Thermal correlation of the spin-½ XY ferromagnet in a field on the simple cubic lattice at T = 10

The infinite simple cubic lattice has a site at each integer (x,y,z). Bonds join sites that differ by (1,0,0), (0,1,0) or (0,0,1). Each site has Pauli matrices X, Y, Z, and H is the sum of −XᵢXⱼ − YᵢYⱼ over bonds and −3 Zᵢ over sites. Bound ⟨X₁X₂⟩, where spin 1 is on the site at (0,0,0) and spin 2 is on the site at (1,0,0), in any equilibrium state at temperature T = 10 that has all of H's symmetries.

Bounds are rounded outwards (lower ones down, upper ones up), unless marked "about". Gaps come from the printed numbers.

In equilibrium no local operator a can lower the free energy, which gives the energy–entropy balance ⟨a†[H,a]⟩/T ≥ ⟨a†a⟩ ln(⟨a†a⟩/⟨aa†⟩). The right side is convex, and so at least its tangent (1 + t)⟨a†a⟩ − c⟨aa†⟩ whenever c ≥ eᵗ.

Number the nearby sites 3 = (−1,0,0), 4 = (0,1,0), 5 = (0,−1,0), 6 = (0,0,1), 7 = (0,0,−1), 8 = (2,0,0), 9 = (1,1,0), 10 = (1,−1,0), 11 = (1,0,1), 12 = (1,0,−1). Then [H, X₁] = 2iZ₁Y₂ + 2iZ₁Y₃ + 2iZ₁Y₄ + 2iZ₁Y₅ + 2iZ₁Y₆ + 2iZ₁Y₇ − 6iY₁ and [H, Z₁] = 2iY₁X₂ + 2iY₁X₃ − 2iX₁Y₂ − 2iX₁Y₃ + 2iY₁X₄ + 2iY₁X₅ − 2iX₁Y₄ − 2iX₁Y₅ + 2iY₁X₆ + 2iY₁X₇ − 2iX₁Y₆ − 2iX₁Y₇, and so on. Symmetry, with complex conjugation, reduces the averages needed below to m₁ = ⟨X₁X₂⟩, m₂ = ⟨Z₁Z₂⟩, m₃ = ⟨X₂X₃⟩ and m₄ = ⟨X₂X₄⟩. Each inequality is scaled to whole numbers.

For a lower bound:
a = Z₂ has ⟨a†a⟩ = 1, ⟨aa†⟩ = 1 and ⟨a†[H,a]⟩ = 24m₁, and with t = 0, c = 1 gives m₁ ≥ 0.
So m₁ ≥ 0.

For an upper bound:
a = X₁X₂ + Y₁Y₂ + Z₁Z₂ has ⟨a†a⟩ = 3 − 4m₁ − 2m₂, ⟨aa†⟩ = 3 − 4m₁ − 2m₂ and ⟨a†[H,a]⟩ = 80m₁ − 16m₃ − 64m₄, and with t = 0, c = 1 gives 5m₁ − m₃ − 4m₄ ≥ 0.
a = X₂ + X₁Z₂ + iY₁ + iZ₁Y₂ has ⟨a†a⟩ = 4 − 4m₂, ⟨aa†⟩ = 4 + 4m₂ and ⟨a†[H,a]⟩ = 48m₁, and with t = 1/4, c = 9/7 gives 5 + 168m₁ + 355m₂ ≥ 0.
a = Z₂ + iX₁Y₂ − iY₁X₂ − Z₁ has ⟨a†a⟩ = 4 + 8m₁ − 4m₂, ⟨aa†⟩ = 4 − 8m₁ − 4m₂ and ⟨a†[H,a]⟩ = 16 + 112m₁ − 16m₂ + 16m₃ + 64m₄, and with t = 1, c = 11/4 gives 23 − 134m₁ − 23m₂ + 8m₃ + 32m₄ ≥ 0.
Added with weights 120, 1, 15, these make 350 − 1242m₁ + 10m₂ ≥ 0. As no m exceeds 1 in size, m₁ ≤ 20/69, about 0.290.

Imposing this for every a on k connected sites, at 12 equally spaced t up to ±1.1, with stationarity and positive density matrices on k + 1 sites, is a semidefinite program. Gaps are relative to the last interval's midpoint, 0.132.
k | shapes of k sites | unknown averages | m₁ ≥ | m₁ ≤ | gap | time
1 | 1 | 3 | −0.002 | 1.000 | 759% | 0.07 s
2 | 1 | 13 | 0.043 | 0.273 | 174% | 0.1 s
3 | 2 | 97 | 0.053 | 0.210 | 119% | 3 s

At k = 3, the range is [−0.648, 0.648] without the balance inequalities, [0.050, 0.557] with only the negative t, [0.046, 0.210] with only the positive t, and [0.051, 0.215] with four t up to ±0.9. Leaving out stationarity changes neither end by as much as 0.001. At other temperatures, with the t spaced to suit, it is [0.021, 0.030] at T = 40, [0.037, 0.072] at T = 20, [0.059, 0.488] at T = 5 and [0.047, 0.609] at T = 5/2.